Handy–Bessis bounds for a superconducting island with Josephson energy −30 cos φ + 0.6 cos 2φ − 1.6 sin 3φ

A superconducting island has H = 4n² + V in units of its charging energy e²/2C, with V = −30 cos φ + 0.6 cos 2φ − 1.6 sin 3φ. The phase φ has period 2π, and n = −i d/dφ counts Cooper pairs, with no cut-off. V has a local minimum of −29.8 at φ ≈ 0.156; a local maximum of 30.9 at φ ≈ −3.01. Bound the lowest level, E₀.

Bounds, including derived ones, are rounded outwards (lower ones down, upper ones up). Widths come from the printed numbers.

The lowest state has no node, so cₜ = ∫ψ cos tφ dφ and sₜ = ∫ψ sin tφ dφ are the moments of a positive measure. For a test function h, (H − E)h = R with
  R = −4h″ + (−30 cos φ + 0.6 cos 2φ − 1.6 sin 3φ − E)h.
At E = E₀, ∫Rψ dφ = 0. Taking h = cos tφ and sin tφ gives
  0.3cₜ₊₂ − 15cₜ₊₁ + [4t² − E]cₜ − 15cₜ₋₁ + 0.3cₜ₋₂ − 0.8sₜ₊₃ + 0.8sₜ₋₃ = 0
  0.8cₜ₊₃ − 0.8cₜ₋₃ + 0.3sₜ₊₂ − 15sₜ₊₁ + [4t² − E]sₜ − 15sₜ₋₁ + 0.3sₜ₋₂ = 0
With c₀ = 1, in terms of E, c₁, s₁, c₂, s₂ and c₃,
  s₃ = −0.625E − 18.75c₁ + 0.375c₂
  c₄ = (15E + 450c₁ − 296s₁ + 80Es₁ + 55c₂ + 1200s₂)/64
  s₄ = −18.75 + 5.375c₁ − 1.25Ec₁ − 18.75c₂ − s₂ + 0.375c₃
  c₅ = (450 − 750E − 22565c₁ + 30Ec₁ + 1200s₁ + 900c₂ − 1256s₂ + 80Es₂ − 9c₃)/64
  s₅ = (192 + 45E − 8250c₁ − 1400s₁ + 240Es₁ + 10405c₂ − 640Ec₂ + 3600s₂ − 9600c₃)/512

Their Toeplitz matrix must be positive. Where that fails, some h has R > 0, which the integral above forbids at E₀. At E = −23.2,
  h = 8.4 + 7 cos φ + sin φ + 4 cos 2φ + cos 3φ + sin 3φ
  h″ = −7 cos φ − sin φ − 16 cos 2φ − 9 cos 3φ − 9 sin 3φ
  R = 90.28 − 119.2 cos φ + 24 sin φ + 41.04 cos 2φ − 35.6 sin 2φ + 1.3 cos 3φ + 46.06 sin 3φ − 13 cos 4φ − 20.6 sin 4φ + 0.3 cos 5φ − 2.9 sin 5φ + 0.8 cos 6φ − 0.8 sin 6φ
R is positive, with minimum 0.92 at φ ≈ −0.828. As h > 0 too, the local energy E + R/h exceeds E, and E₀ > −23.2 (Barta).
At E = −21,
  h = −2.4 − 7 cos φ − 0.5 sin φ − 2 cos 2φ − cos 3φ − 0.5 sin 3φ
  h″ = 7 cos φ + 0.5 sin φ + 8 cos 2φ + 9 cos 3φ + 4.5 sin 3φ
  R = 54.4 − 75.4 cos φ − 10.9 sin φ + 44.96 cos 2φ + 20.6 sin 2φ − 29.1 cos 3φ − 24.81 sin 3φ + 14 cos 4φ + 13.1 sin 4φ − 0.3 cos 5φ + 1.45 sin 5φ − 0.4 cos 6φ + 0.8 sin 6φ
R is positive, with minimum 1.2 at φ ≈ 0.743. Here h changes sign at φ ≈ −1.68 and 1.69. Kept only where h < 0, so that hR < 0, the test function is a trial state of energy below E, so E₀ < −21.
The table has the best bounds found as more moments are used, each with an exactly checked h. Diagonalization guides the search for E. The interval's width is relative to the first excitation energy, E₁ − E₀ ≈ 14.1.

moments up to | matrix size | E₀ | width | seconds
harmonic 4 | 5 | [−27.9, −0.4] | 2.0 | 0.03
harmonic 6 | 7 | [−23.0, −21.4] | 0.11 | 0.03
harmonic 8 | 9 | [−22.263, −22.177] | 0.0061 | 0.05
harmonic 10 | 11 | [−22.2225, −22.2195] | 2.1×10⁻⁴ | 0.07
harmonic 12 | 13 | [−22.221065, −22.220999] | 4.7×10⁻⁶ | 0.1
harmonic 14 | 15 | [−22.2210328, −22.2210315] | 9.2×10⁻⁸ | 0.2

E₀ is concave in the coefficient of sin 3φ in V, with slope ⟨sin 3φ⟩. The same method gives E₀ ≥ −22.257868 at −2.1 and E₀ ≥ −22.194076 at −1.1. The chords to E₀ ≤ −22.2210315 at −1.6 put ⟨sin 3φ⟩ in [0.053, 0.074], and diagonalization gives 0.064.

Let E* be the lowest level for V = −30 cos φ + 0.6 cos 2φ − 0.8 sin 3φ. With test functions h,
  R = −4h″ + (−30 cos φ + 0.6 cos 2φ − 0.8 sin 3φ − E)h
  0.3cₜ₊₂ − 15cₜ₊₁ + [4t² − E]cₜ − 15cₜ₋₁ + 0.3cₜ₋₂ − 0.4sₜ₊₃ + 0.4sₜ₋₃ = 0
  0.4cₜ₊₃ − 0.4cₜ₋₃ + 0.3sₜ₊₂ − 15sₜ₊₁ + [4t² − E]sₜ − 15sₜ₋₁ + 0.3sₜ₋₂ = 0
  s₃ = −1.25E − 37.5c₁ + 0.75c₂
  c₄ = (15E + 450c₁ − 148s₁ + 40Es₁ + 7c₂ + 600s₂)/16
  s₄ = −37.5 + 10.75c₁ − 2.5Ec₁ − 37.5c₂ − s₂ + 0.75c₃
At E = −23,
  h = 9.7 + 6 cos φ + 2.6 sin φ + 5 cos 2φ − sin 2φ + cos 3φ + sin 3φ
  h″ = −6 cos φ − 2.6 sin φ − 20 cos 2φ + 4 sin 2φ − 9 cos 3φ − 9 sin 3φ
  R = 134.2 − 201.5 cos φ + 82.72 sin φ + 94.78 cos 2φ − 95.4 sin 2φ − 14.2 cos 3φ + 67.02 sin 3φ − 12.46 cos 4φ − 17.7 sin 4φ − 0.1 cos 5φ − 1.7 sin 5φ + 0.4 cos 6φ − 0.4 sin 6φ
R is positive, with minimum 0.62 at φ ≈ −0.0939. Also h > 0, so E* > −23.
At E = −21.5,
  h = −1.4 − 7 cos φ − 0.5 sin φ − cos 2φ + 0.3 sin 2φ − cos 3φ − 0.3 sin 3φ
  h″ = 7 cos φ + 0.5 sin φ + 4 cos 2φ − 1.2 sin 2φ + 9 cos 3φ + 2.7 sin 3φ
  R = 74.72 − 124.02 cos φ − 16.79 sin φ + 81.86 cos 2φ + 26.05 sin 2φ − 44.6 cos 3φ − 20.78 sin 3φ + 14.5 cos 4φ + 7.39 sin 4φ − 0.18 cos 5φ + 0.31 sin 5φ − 0.12 cos 6φ + 0.4 sin 6φ
R is positive, with minimum 0.26 at φ ≈ −0.335. Here h changes sign at φ ≈ −1.61 and 1.78, so E* < −21.5.
Moments up to harmonic 14 put E* in [−22.1826731, −22.1826728], and E* − E₀ in [0.0383584, 0.0383600].